The lowest band of a two-dimensional electron in a reversing magnetic field

H = −∂²/∂x² + (−i∂/∂y − A(x))² acts in the continuum plane. The field B = A′ is 1 for x < 0, −0.5 for 0 < x < 2 and 1 for x > 2, and A(0) = 0. Enclose E, the bottom of the spectrum.

Bounds are rounded outwards (lower ones down, upper ones up), and the least values of G and the parabolas' minima are rounded down. Gaps come from the printed numbers.

Here A = x, −½x and x − 3 in turn. For ψ = e^(iky)f(x), the potential for f is (A − k)², with lowest level E(k). The commutator of the two velocities gives H ≥ B ≥ −0.5. Keeping some kinetic energy, H ≥ −0.84∂²/∂x² + 0.4B, a potential with steps 0.4, −0.2 and 0.4 whose spectrum starts above 0.171.

From above, take f = 8 + 2x − x² on −2 < x < 4, and 0 elsewhere.
x | ∫f² | ∫f′² | ∫Af² | ∫A²f²
−2 to 0 | 272/5 | 104/3 | −464/15 | 2816/105
0 to 2 | 752/5 | 8/3 | −376/5 | 1728/35
2 to 4 | 272/5 | 104/3 | −352/15 | 2032/105
The best k is ⟨A⟩ ≈ −0.5000, with energy 0.2778 + 0.3686 − 0.2500, so E ≤ 0.397.

At k = −0.5, for any continuous F, expanding ∫(f′ + Ff)² ≥ 0 bounds E(k) by the least of G = F′ − F² + (A + 0.5)².
x | F | G | least
below −1 | −0.02 + 0.8x | 1.0496 + 1.032x + 0.36x² | 0.310
−1 to −0.75 | −0.1 + 0.72x | 0.96 + 1.144x + 0.4816x² | 0.297
−0.75 to −0.5 | −0.16 + 0.64x | 0.8644 + 1.2048x + 0.5904x² | 0.292
−0.5 to −0.25 | −0.22 + 0.52x | 0.7216 + 1.2288x + 0.7296x² | 0.289
−0.25 to 0 | −0.26 + 0.36x | 0.5424 + 1.1872x + 0.8704x² | 0.300
0 to 0.25 | −0.26 + 0.2x | 0.3824 − 0.396x + 0.21x² | 0.296
0.25 to 0.5 | −0.27 + 0.24x | 0.4171 − 0.3704x + 0.1924x² | 0.280
0.5 to 0.75 | −0.29 + 0.28x | 0.4459 − 0.3376x + 0.1716x² | 0.289
0.75 to 1 | −0.29 + 0.28x | 0.4459 − 0.3376x + 0.1716x² | 0.279
1 to 1.25 | −0.29 + 0.28x | 0.4459 − 0.3376x + 0.1716x² | 0.279
1.25 to 1.5 | −0.29 + 0.28x | 0.4459 − 0.3376x + 0.1716x² | 0.292
1.5 to 1.75 | −0.23 + 0.24x | 0.4371 − 0.3896x + 0.1924x² | 0.285
1.75 to 2 | −0.16 + 0.2x | 0.4244 − 0.436x + 0.21x² | 0.304
2 to 2.25 | −0.4 + 0.32x | 6.41 − 4.744x + 0.8976x² | 0.280
2.25 to 2.5 | −0.76 + 0.48x | 6.1524 − 4.2704x + 0.7696x² | 0.286
2.5 to 2.75 | −0.96 + 0.56x | 5.8884 − 3.9248x + 0.6864x² | 0.286
2.75 to 3 | −0.96 + 0.56x | 5.8884 − 3.9248x + 0.6864x² | 0.277
above 3 | −1.98 + 0.9x | 3.2296 − 1.436x + 0.19x² | 0.516
So E(−0.5) ≥ 0.277, against an uncertified estimate of 0.338.

Outside −3.5 ≤ k ≤ 2.5, |A − k| ≥ 2.5 for 0 ≤ x ≤ 2. Any zero of A − k then has 2.5 magnetic lengths of uniform field on each side. Cut out with Neumann ends, that oscillator starts above 0.98|B|, and the potential is higher everywhere else, so E(k) ≥ 0.98. In between, E(k) − k² is a minimum of functions linear in k, so it's concave and lies above its chords. Fine step potentials bound E(k) at each node:
k | E(k) ≥ | parabola below E back to the last node (rounded) | its minimum
−3.5 | 0.999 | – | –
−2.6 | 0.999 | k² + 6.1000k + 10.0990 | 0.796 at −3.05
−1.7 | 0.973 | k² + 4.2711k + 5.3439 | 0.783 at −2.14
−0.9 | 0.468 | k² + 1.9688k + 1.4299 | 0.460 at −0.98
−0.7 | 0.371 | k² + 1.1150k + 0.6615 | 0.371 at −0.7
−0.5 | 0.338 | k² + 1.0350k + 0.6055 | 0.337 at −0.52
−0.4 | 0.346 | k² + 0.9800k + 0.5780 | 0.337 at −0.49
0 | 0.539 | k² + 0.8825k + 0.5390 | 0.346 at −0.4
1.2 | 0.997 | k² − 0.8183k + 0.5390 | 0.371 at 0.41
2.5 | 0.999 | k² − 3.6985k + 3.9952 | 0.575 at 1.85
The weakest stretch, −0.7 to −0.5, gives E ≥ 0.337.

Finite elements at k = −0.5 give E ≤ 0.338193. Adding nodes where the bound is weakest, with each E(k) bounded to five places:
nodes | weakest k | lower | gap/max abs(B) | seconds
2 | −0.50 | −8.1 | 8.4 | 0.9
4 | 1.16 | −0.9 | 1.2 | 1
7 | −0.47 | 0.318 | 0.020 | 2
11 | −0.49 | 0.33808 | 1.1e-4 | 3
12 | −0.50 | 0.338148 | 4.5e-5 | 4
With 12 nodes, the parabolas stay above the unrounded upper bound outside [−0.54, −0.48], so any minimizing k lies there.

At k = −0.5, ⟨x⟩ ≈ 1.00, ⟨(A − k)²⟩ ≈ 0.138 and E″ ≈ 1.7, and the regions hold 0.2037, 0.5926 and 0.2037 of the state (uncertified). The band dips at least 0.661 below the bulk Landau level 1.